Delsarte–Yudin and Cohn–Woo three-point bounds for 39 particles on the sphere S³ with the softened repulsion 1/(r² + 0.25)³

N = 39 classical particles lie on the unit sphere in ℝ⁴, and r is the chord between two. The energy E sums 1/(r² + 0.25)³ over all 741 pairs, and E₀ is its minimum.

Bounds are rounded outwards (lower ones down, upper ones up). The percentages that pairs and triples leave or close come from the printed bounds, and shares of the slack are rounded so that they add up.

With t = x·y = 1 − r²/2, a pair has f(t) = 1/(2.25 − 2t)³. The zonal polynomials of S³ are P₁ = t, P₂ = (4t² − 1)/3, P₃ = 2t³ − t, P₄ = (16t⁴ − 12t² + 1)/5, P₅ = (16t⁵ − 16t³ + 3t)/3, P₆ = (64t⁶ − 80t⁴ + 24t² − 1)/7, … By the addition theorem, each structure factor S_k = 1 + (2/39) Σ_pairs P_k(t) is a sum of squares. For h = Σ c_k P_k,
E = 760.5 c₀ − 19.5 h(1) + Σ_pairs (f − h) + 19.5 Σ_(k≥1) c_k S_k,
so E₀ ≥ 760.5 c₀ − 19.5 h(1) if h ≤ f and c₁, c₂, … ≥ 0.

Where should h touch f? The uniform moments are ⟨t^j⟩ = 0, 1/4, 0, 1/8, 0, 5/64, 0, … If S₁ to S_m vanished, a particle's 38 partners would have Σ t^j = 39⟨t^j⟩ − 1 = −1, 35/4, −1, 31/8, −1, 131/64, −1, … up to j = m. Rule m, the Gauss or Radau quadrature for these sums, puts w partners at each root t of a polynomial. As f's derivatives are nonnegative, its Hermite interpolant there is an h ≤ f. Each has c_k ≥ 0, and proves E₀ ≥ 19.5 Σ w f. The last column is the rule's own 1 + Σ w P_(m+1)(t), which no real configuration can make negative. All entries are calculated from the unrounded t and w.
m | polynomial | t (w) | f(t) | lower bound | S_(m+1)
1 | 38t + 1 | −1/38 (38) | 0.08191 | 60 | −12
2 | (t + 1)(148t − 31) | −1 (7.41), 0.209 (30.59) | 0.01303, 0.1629 | 99 | −12
3 | 136t² + 12t − 31 | −0.524 (18.29), 0.435 (19.71) | 0.02790, 0.3811 | 156.3 | −5.7
4 | (t + 1)(186t² − 38t − 31) | −1 (2.53), −0.319 (20.23), 0.523 (15.24) | 0.01303, 0.04154, 0.5729 | 187.3 | −5.3
5 | 50t³ + 12t² − 21t − 2 | −0.737 (8.41), −0.092 (17.95), 0.589 (11.64) | 0.01938, 0.06931, 0.8106 | 211.3 | −2.0
6 | (t + 1)(304t³ + 6t² − 114t − 1) | −1 (0.95), −0.618 (10.23), −0.009 (16.25), 0.607 (10.57) | 0.01303, 0.02361, 0.08577, 0.8993 | 217.42 | 0.32
At m = 7, 144t⁴ + 160t³ − 48t² − 60t − 1 has a root outside (−1, 1). Rule 6 has S₈ = 6.5, S₉ = −0.26, S₁₀ = −0.88, S₁₁ = 0.16, S₁₂ = 1.9. Imposing S_k ≥ 0 up to k = 22 gives 218.25.

For an explicit h of degree 5, round the nodes to −0.7, −0.7, −0.1, −0.1, 0.6, 0.6 (doubled where h is tangent). Calculated unrounded and shown to 4 decimals, f's divided differences are
order 0: 0.0206, 0.0206, 0.068, 0.068, 0.8638, 0.8638
order 1: 0.0338, 0.0791, 0.1665, 1.1369, 4.9362
order 2: 0.0754, 0.1458, 1.3863, 5.4276
order 3: 0.1173, 0.9542, 5.7733
order 4: 0.6438, 3.707
order 5: 2.3563
h = 0.0206 + 0.0338(t + 0.7) + 0.0754(t + 0.7)² + 0.1173(t + 0.7)²(t + 0.1) + 0.6438(t + 0.7)²(t + 0.1)² + 2.3563(t + 0.7)²(t + 0.1)²(t − 0.6)
= 0.0832 + 0.1386t − 0.0853t² + 0.7232t³ + 3.0001t⁴ + 2.3563t⁵
= 0.4368 + 1.2365 P₁ + 1.6235 P₂ + 1.5398 P₃ + 0.9375 P₄ + 0.4418 P₅.
Here f − h = (t + 0.7)²(t + 0.1)²(t − 0.6)² f⁽⁶⁾(ξ)/720 ≥ 0, h(1) = 6.216 and E₀ ≥ 210.

Could real particles follow rule 6? Call its shells A, B, C, D. The polynomials ℓ_a = Σ ℓ_ak P_k that are 1 on shell a and 0 on the others are −0.0027 − 0.2054 P₁ − 0.0243 P₂ − 0.8216 P₃, 0.3337 − 0.3632 P₁ + 1.057 P₂ + 1.7538 P₃, 0.3291 − 0.3654 P₁ − 2.0392 P₂ − 1.3447 P₃, 0.34 + 0.934 P₁ + 1.0065 P₂ + 0.4125 P₃. Sums of their products would be uniform averages, so a pair in shell c, at t, would carry 39 Σ ℓ_ak ℓ_bk P_k(t)/n_k − ℓ_a(1)δ_bc − ℓ_b(1)δ_ac triangles with the other sides a and b, where n_k = 1, 4, 9, 16 counts harmonics. The table uses the unrounded t and ℓ, and takes each triangle on one of its sides.
ab on c | Gram determinant | count
AA on A | −4 | 0.054
AB on A | −2.618 | −0.143
AC on A | −1.018 | 0.176
AD on A | −0.154 | −0.138
BB on A | −1.527 | 0.399
BC on A | −0.393 | −0.603
BD on A | −0.0001 | 10.578
CC on A | −0.0003 | 16.533
CD on A | −0.358 | 0.149
DD on A | −1.474 | −0.022
BB on B | −0.618 | −0.07
BC on B | 0.229 | 4.421
BD on B | 0.331 | 4.843
CC on B | 0.618 | 7.23
CD on B | 0.256 | 4.658
DD on B | −0.574 | 0.084
CC on C | 1 | 5.086
CD on C | 0.632 | 4.651
DD on C | 0.257 | 2.974
DD on D | 0.342 | 4.912
The count is negative for AB on A, AD on A, BC on A, DD on A and BB on B. The count is positive, although a negative determinant forbids the triangle, for AA on A, AC on A, BB on A, BD on A, CC on A, CD on A and DD on B.

For three distinct particles x, y, z let u = x·y, v = x·z, p = y·z − uv and q = (1 − u²)(1 − v²). The zonal polynomials of the azimuths about x become Q₀ = 1, Q₁ = p, Q₂ = (3p² − q)/2, Q₃ = (5p³ − 3pq)/2, Q₄ = (35p⁴ − 30p²q + 3q²)/8, Q₅ = (63p⁵ − 70p³q + 15pq²)/8, … Averaged over triples, M_k[i, j] = 37⟨u^i v^j Q_k⟩ + ⟨u^(i+j) (1 − u²)^k⟩ is positive semidefinite, by the same addition theorem, and the Gram determinant requires q ≥ p². A semidefinite program adds this up to total degree D, and interval arithmetic verifies its bound.
D | moments | nearest shells t (w) with w > 0.06, uncertified | lower bound | seconds
12 | 101 | …, −0.98 (0.5), −0.64 (9.2), −0.19 (5.4), 0.05 (12.1), 0.61 (10.3) | no gain | 1.1
14 | 146 | …, −0.28 (2.1), −0.07 (7.6), 0.08 (7.9), 0.59 (2.4), 0.62 (7.8) | 218.60 | 3.7
16 | 203 | …, −0.54 (3.7), −0.16 (6.9), 0.08 (10.3), 0.37 (0.2), 0.61 (10) | 219.28 | 8.6

The best of 1000 numerical descents has, numerically, 14 kinds of site, with t from −1 to 0.693. Its verified energy gives 219.28 ≤ E₀ ≤ 222.89. Pairs alone leave 2.1% of the upper bound. Triples close 0% of that at D = 12, 7.5% at D = 14 and 22.2% at D = 16, leaving 1.6%.

At D = 16 the gain over pairs (uncertified) falls to 53% without M₁, 76% without M₂, 59% without M₃, 81% without M₄ and 92% without M₅. It stays above 95% without any one of q ≥ p² and M₀. These tests don't cover the other constraints. S₁ to S₁₀ are 0, 0.00088, 0, 0.0010, 0, 0.056, 0.96, 4.8, 0.58, 0 in the relaxed optimum (where 0 means under 10⁻⁴) and 3.9×10⁻⁵, 0.0029, 0.0051, 0.0018, 0.019, 0.14, 1.4, 3.9, 0.49, 0.47 in the trial. On the trial, the certificate's slack comes from penalized triangles (61%), M₄ (8%), M₃ (6%) and smaller terms (25%). No pair's slack can exceed the gap, so interval bounds on it show that a ground state has every r ≥ 0.34.